Which of these steps are valid? Checking proposed lower bounds for the ⁴S° energy of K¹⁶⁺

In K¹⁶⁺, N = 3 electrons move around a fixed nucleus of charge Z = 19. In atomic units their nonrelativistic Hamiltonian is H = Σ h_i + Σ 1/r_ij, with h = −½∇² − Z/r and the second sum over the 3 pairs. We bound E, the lowest energy with total spin S = 3/2, orbital angular momentum L = 0 and odd parity, in the continuum and not just in a basis set. H conserves those and the z components of S and L, so we fix them all. States and levels of H always mean those of this sector. Working is shown rounded, but the final bounds have been verified in interval arithmetic from the exact integrals. Bounds on E are rounded outwards, and other bounds may be too. Some working uses unrounded values, so its last digits may not match, and a number printed as zero may only be small.

Shells and pairs
The levels of h are −Z²/2n², which is −180.5 for the K shell (1s) and −45.125 for the L shell (2s and 2p). Call everything orthogonal to them external, or X. There h ≥ −Z²/18 = −20.06. With any K electron, the other two would need L = 0 and odd parity, which two electrons can't have. The lowest occupation of the shells is L³, with a one-electron energy of −(3/8)Z² = −135.375. Its only ⁴S° term comes from the configuration 2p³. Call it Φ. Here are the hydrogenic pair states, with the mean number of pairs that Φ has in each.
pair | number | ⟨r₁₂⟩ | ⟨1/r₁₂⟩
2s2p ³P° | 0 | 0.4688 | 2.523
2p² ³P | 3 | 0.3799 | 3.117

The upper bound
Summed over the pairs, the repulsion is 3·3.117 = 9.35, so the hydrogenic state has the energy −126.02. With Z − q in place of Z in its orbitals, it has −(3/8)(Z² − q²) + 0.4922(Z − q). That is least at q = 0.656, and gives E ≤ −126.18.

A valid lower bound to start from
Bazley's inequality says that 1/r₁₂ ≥ Π(Π r₁₂ Π)⁻¹Π for any projector Π on pair states. Take Π to project on the LL pair states. The resulting Hamiltonian conserves the occupation of the shells. A pair within Π keeps a repulsion of 1/⟨r₁₂⟩. All other pairs keep nothing.

Φ keeps a repulsion of 3·2.632 = 7.90, which gives an energy of −127.48. Each other occupation that occurs in the sector has a floor under its energy.
occupation | one-electron energy ≥ | lowest term | repulsion kept | floor
L²X | −110.31 | 2s 2p ³P° | 2.13 | −108.17
LX² | −85.24 | – | 0 | −85.24
The only remaining occupation that symmetry doesn't rule out is X³, with the floor −60.17.
So −127.48 ≤ E ≤ −126.18. Here, as exercises, are some proposals for other steps that a proof might take. We set them knowing the answers, and any of them may be wrong on purpose. An operator inequality has to hold in every state, so one test function can refute it, but only an argument can confirm it.

Proposal 1
Use Temple's inequality, E ≥ μ − σ²/(β − μ), where μ and σ² are the mean and variance of H in Φ. For the second level β, take μ plus the one-electron energy needed to reach L²X.
Check: Here μ = −126.02 and σ² = 9.99. With β = −100.95, the formula gives −126.43. The inequality needs β to be above μ, and no higher than the true second level. This β assumes that an excited state has as much repulsion as Φ. But the matrix of H on Φ and the hydrogenic 2p² 3p states of the same term has a second eigenvalue of −103.40, and the true second level can only be lower. So the step is false. What we have proved is that H is at least −108.18 on the sector's states orthogonal to Φ, so by the min-max principle its second level is at least that. With that β, Temple's inequality gives E ≥ −126.59.

Proposal 2
Use the screened 2p orbitals of charge 18.3, with projector p, in place of the hydrogenic ones. For l = 1, bound the one-electron operator by h ≥ −45.143p − 25(1 − p).
Check: In the screened orbital itself ⟨h⟩ = −45.064, so no harm shows there. But h couples it to other orbitals. Its squared overlap with the true 2p is [4·18.3·19/37.3²]⁵ = 0.99824. In the true orbital the left side is −45.125, and the right side is −45.143·0.99824 − 25·0.00176 = −45.108. So the step is false. To find a valid coefficient, note that h + 25 has one negative level with l = 1, and that the next level of h is −20.06. So the mean of its inverse in the screened orbital is at most G = −0.99824/20.12 + 0.00176/4.94 = −0.04925. Since that is negative, h + 25 ≥ p/G. Any coefficient of p up to −25 + 1/G = −45.307 is therefore valid.

Proposal 3
Sharpen Bazley's inequality for the LL pairs of Φ, by letting a pair that leaves its shells attract with strength κ = 6.8. Those pairs now lose Δ = 1.46 of their repulsion, and the parts of ψ/r₁₂ that leave their shells have a total squared norm of σ² = 6.95. The Schur complement cuts the loss to 1/(1/Δ + κ/σ²) = 0.600. Since −108.17 − κ is still high enough, E ≥ −126.63.
Check: The inequality for each pair is right. But a state pays κ once for every pair whose removal leaves the same shells as removing one of those pairs from L³. The lowest floor after paying is that of L²X, which has two such pairs, and falls to −108.17 − 2·6.8 = −121.77. That is still above the claim, so the result is valid, though its reason was incomplete.

Proposal 4
Turn a pair term into a one-electron term. If there are n 2p electrons, the number of pairs among them is at least 2n − 2.5.
Check: There are n(n − 1)/2 pairs. In Φ that is 3, against 3.5. Completing the square for any real n would need the constant 2.5²/2 = 3.125. But n is a whole number, and 2n − n(n − 1)/2 is then at most 3, which it reaches at n = 2. So the step is false.

Proposal 5
For the pair state ψ = 2p² ³P, use 1/r₁₂ ≥ w|ψ⟩⟨ψ| with w = ⟨1/r₁₂⟩⟨r₁₂⟩²/⟨r₁₂²⟩.
Check: Here w = 3.117·0.3799²/0.1662 = 2.71. The sharpest test is the function f = r₁₂ψ, for which the left side is ⟨f|1/r₁₂|f⟩ = ⟨r₁₂⟩ = 0.380 and the right side is w⟨r₁₂⟩² = 0.391. So the step is false. The most that ψ can keep this way is 1/0.3799 = 2.63.

Proposal 6
Keep part of the repulsion in all the other pair states too. With ψ = 2p² ³P, V = 1/r₁₂ and Q = 1 − |ψ⟩⟨ψ|, use V ≥ 2.03|ψ⟩⟨ψ| + 0.5QVQ.
Check: Bazley's loss Δ = 3.117 − 1/0.3799 = 0.485 is a Schur complement: it is what the coupling QVψ costs when all of QVQ is there to resist it. With only 0.5 of QVQ left, the cost is Δ/0.5 = 0.970, and it is reached by f = [1 + c(r₁₂ − ⟨r₁₂⟩)]ψ with c = 1/(0.5⟨r₁₂⟩) = 5.26. So ψ can keep up to 2.147, and the step is valid.

Proposal 7
Let the pair state ψ = 2p² ³P keep more, at the price of an attraction in every other pair state: 1/r₁₂ ≥ 2.66|ψ⟩⟨ψ| − κ(1 − |ψ⟩⟨ψ|), with κ = 1.
Check: This gives up 3.117 − 2.66 = 0.457 in ψ. Test it on f = [1 + c(r₁₂ − ⟨r₁₂⟩)]ψ, which keeps the electrons further apart and has ⟨ψ|f⟩ = 1. With u = ⟨r₁₂⟩⟨1/r₁₂⟩ − 1 = 0.184, its repulsion is ⟨1/r₁₂⟩ − 2cu + c²u⟨r₁₂⟩, and its weight outside ψ is c² times the variance of r₁₂, which is 0.0219. At the worst c, 2.01, we find that ψ must give up at least 0.184²/(0.184·0.380 + 1·0.0219) = 0.370. The step passes that test, but a test is no proof. For a sufficient condition, the Schur complement shows that it is enough to give up 1/(1/Δ + κ/σ²), where Δ = ⟨1/r₁₂⟩ − 1/⟨r₁₂⟩ = 0.485 and σ² = 2.32 is the variance of 1/r₁₂. That comes to 0.401, so the step is valid.